Ground-state bootstrap of a triangle of quartic oscillators

On the whole of ℝ³, with ħ = 1, H = ½(p_x² + p_y² + p_z²) + V and
  V = 0.5(x² + y² + z²) + 0.25(x⁴ + y⁴ + z⁴) + 0.5(x − z)² + (x²y² + y²z²).
Bound the ground energy E₀ on both sides.

Bounds, including derived ones, are rounded outwards (lower ones down, upper ones up). Widths and growth factors come from the printed numbers, and keep two significant digits.

Expanded, V = 0.25x⁴ + x²y² + 0.25y⁴ + y²z² + 0.25z⁴ + x² − xz + 0.5y² + z². The ground state is invariant under y → −y, (x, z) → (−x, −z) and (x, z) → (z, x). The partial derivatives of V are
  V_x = x³ + 2xy² + 2x − z
  V_y = 2x²y + y³ + 2yz² + y
  V_z = 2y²z + z³ − x + 2z
Stationarity, ⟨[H, O]⟩ = 0, gives
  O = xp_x: ⟨p_x²⟩ = ⟨x⁴⟩ + 2⟨x²y²⟩ + 2⟨x²⟩ − ⟨xz⟩
  O = yp_y: ⟨p_y²⟩ = 2⟨x²y²⟩ + ⟨y⁴⟩ + 2⟨y²z²⟩ + ⟨y²⟩
So E₀ = ⟨ε⟩, with ε = 0.75x⁴ + 3x²y² + 0.75y⁴ + 3y²z² + 0.75z⁴ + 2x² − 2xz + y² + 2z².

Every state has ⟨O†O⟩ ≥ 0, and the ground state also has ⟨O†[H, O]⟩ ≥ 0, as O cannot lower its energy. For O = ∂_x + W, with a polynomial W, these are ⟨P⟩ ≥ 0 and ⟨N⟩ ≥ 0, where
  P = xV_x + W² − W_x, N = ½V_xx − 2WV_x + 0.5|∇W|², and likewise in the other variables.

From below:
  O = ∂_x + 1.6x − 0.3z: P₁ = x⁴ + 2x²y² + 4.56x² − 1.96xz + 0.09z² − 1.6
  O = ∂_y + 1.4y: P₂ = 2x²y² + y⁴ + 2y²z² + 2.96y² − 1.4
  O = ∂_z − 0.3x + 1.6z: P₃ = 2y²z² + z⁴ + 0.09x² − 1.96xz + 4.56z² − 1.6
  ε − 0.5P₁ − 0.5P₂ − 0.5P₃ = 0.25x⁴ + x²y² + 0.25y⁴ + y²z² + 0.25z⁴ − 0.325x² − 0.04xz − 0.48y² − 0.325z² + 2.3
This equals 2.05 + Σ vᵀGv, where the positive pivots of G's Gaussian elimination show that it is a sum of squares:
  v = (z², y², xz, x², 1), G = [0.25, 0.165, 0, −0.015, −0.1625; 0.165, 0.25, 0.02, 0.165, −0.24; 0, 0.02, 0.03, 0, −0.02; −0.015, 0.165, 0, 0.25, −0.1625; −0.1625, −0.24, −0.02, −0.1625, 0.25], pivots ≈ 0.25, 0.14, 0.027, 0.0097, 0.011
  v = (yz, xy), G = [0.67, −0.02; −0.02, 0.67], pivots ≈ 0.67, 0.67
Hence E₀ ≥ 2.05.

From above:
  O = ∂_x + 2.1x + 0.1z: N₄ = −4.2x⁴ − 0.2x³z − 8.4x²y² − 0.4xy²z − 6.9x² + 3.8xz + y² + 0.2z² + 3.21
  O = ∂_y + 2y: N₅ = −8x²y² − 4y⁴ − 8y²z² + x² − 2.5y² + z² + 2.5
  O = ∂_z + 0.1x + 2.1z: N₆ = −0.4xy²z − 0.2xz³ − 8.4y²z² − 4.2z⁴ + 0.2x² + 3.8xz + y² − 6.9z² + 3.21
  −ε − 0.27N₄ − 0.3N₅ − 0.27N₆ = 0.384x⁴ + 0.054x³z + 1.668x²y² + 0.216xy²z + 0.054xz³ + 0.45y⁴ + 1.668y²z² + 0.384z⁴ − 0.491x² − 0.052xz − 0.79y² − 0.491z² − 2.4834
This equals −2.85 + Σ vᵀGv:
  v = (z², y², xz, x², 1), G = [0.384, 0.279, 0.027, −0.02, −0.2455; 0.279, 0.45, 0.029, 0.279, −0.395; 0.027, 0.029, 0.04, 0.027, −0.026; −0.02, 0.279, 0.027, 0.384, −0.2455; −0.2455, −0.395, −0.026, −0.2455, 0.3666], pivots ≈ 0.38, 0.25, 0.038, 0.027, 0.020
  v = (yz, xy), G = [1.11, 0.079; 0.079, 1.11], pivots ≈ 1.1, 1.1
Hence E₀ ≤ 2.85.

Give weight 1 to x, y and z and weight 2 to each momentum. Both conditions, for all O up to a total weight, and stationarity, for products of two such O, form a semidefinite program in the moments. Its least and greatest ⟨H⟩ bound E₀, and its duals are checked exactly. The width between the bounds is relative to the zero-point energy, E₀ − min V ≈ 2.34.

constraints | free moments | lower | upper | width | seconds
⟨V⟩ with position moments only | 9 | 0 | none | — | 0.04
weight 2, without ⟨O†[H, O]⟩ ≥ 0 | 9 | 2.08 | none | — | 0.05
weight 2 (13 operators) | 9 | 2.08 | 2.77 | 0.29 | 0.09
weight 3 (32 operators) | 22 | 2.33999 | 2.356 | 0.0068 | 0.2
weight 4 (71 operators) | 43 | 2.3409196 | 2.34103 | 4.7×10⁻⁵ | 0.7
weight 5 (140 operators) | 81 | 2.34092313 | 2.34092322 | 3.8×10⁻⁸ | 3

Trial states give E₀ ≤ 2.368 (Hartree product) and E₀ ≤ 2.34092315 (24 oscillator states a variable). The bootstrap's upper bound passes the first at weight 3.

With constraints left out at weight 4, each bound's distance from the opposite end of the best interval, [2.34092313, 2.34092315], grows by the factor in brackets:

restriction | lower | upper
momenta appear in no product | 2.3373 (×1000) | 2.61 (×2500)
no product of two momenta | 2.340884 (×11) | 2.34104 (×1.1)
no O above weight 2 mixes variables | 2.3328 (×2300) | 2.373 (×300)
no O above weight 2 mixes three variables | 2.3409170 (×1.7) | 2.34111 (×1.7)
⟨O†[H, O]⟩ ≥ 0 only to weight 3, stationarity kept | 2.33999 (×260) | 2.356 (×140)

The same constraints bound other means. The further columns are uncertified.

mean of | certified at weight 4 | a loose optimum at weight 2, without ⟨O†[H, O]⟩ ≥ 0 | Hartree product state
x² | [0.28285, 0.28296] | 0.3301 | 0.27
y² | [0.29440, 0.29458] | 0.37 | 0.29
x²y² | [0.07742, 0.07755] | 0 within 10⁻⁴ | 0.080
xz | [0.04349, 0.04359] | 0.066 | 0 within 10⁻⁴
x⁴ | [0.23215, 0.23232] | 0.1951 | 0.22
p_x² | [0.90944, 0.90953] | 0.79 | 0.92

The loose optimum has ⟨x⁴⟩/⟨x²⟩² = 1.79, while the true ratio is in [2.899, 2.904]. The covariance of x² and y² is in [−0.00594, −0.00572], so they are anticorrelated. The variance of x is at least 0.282, so the dipole sum rule makes its polarizability at least 4 × 0.282² ≥ 0.318.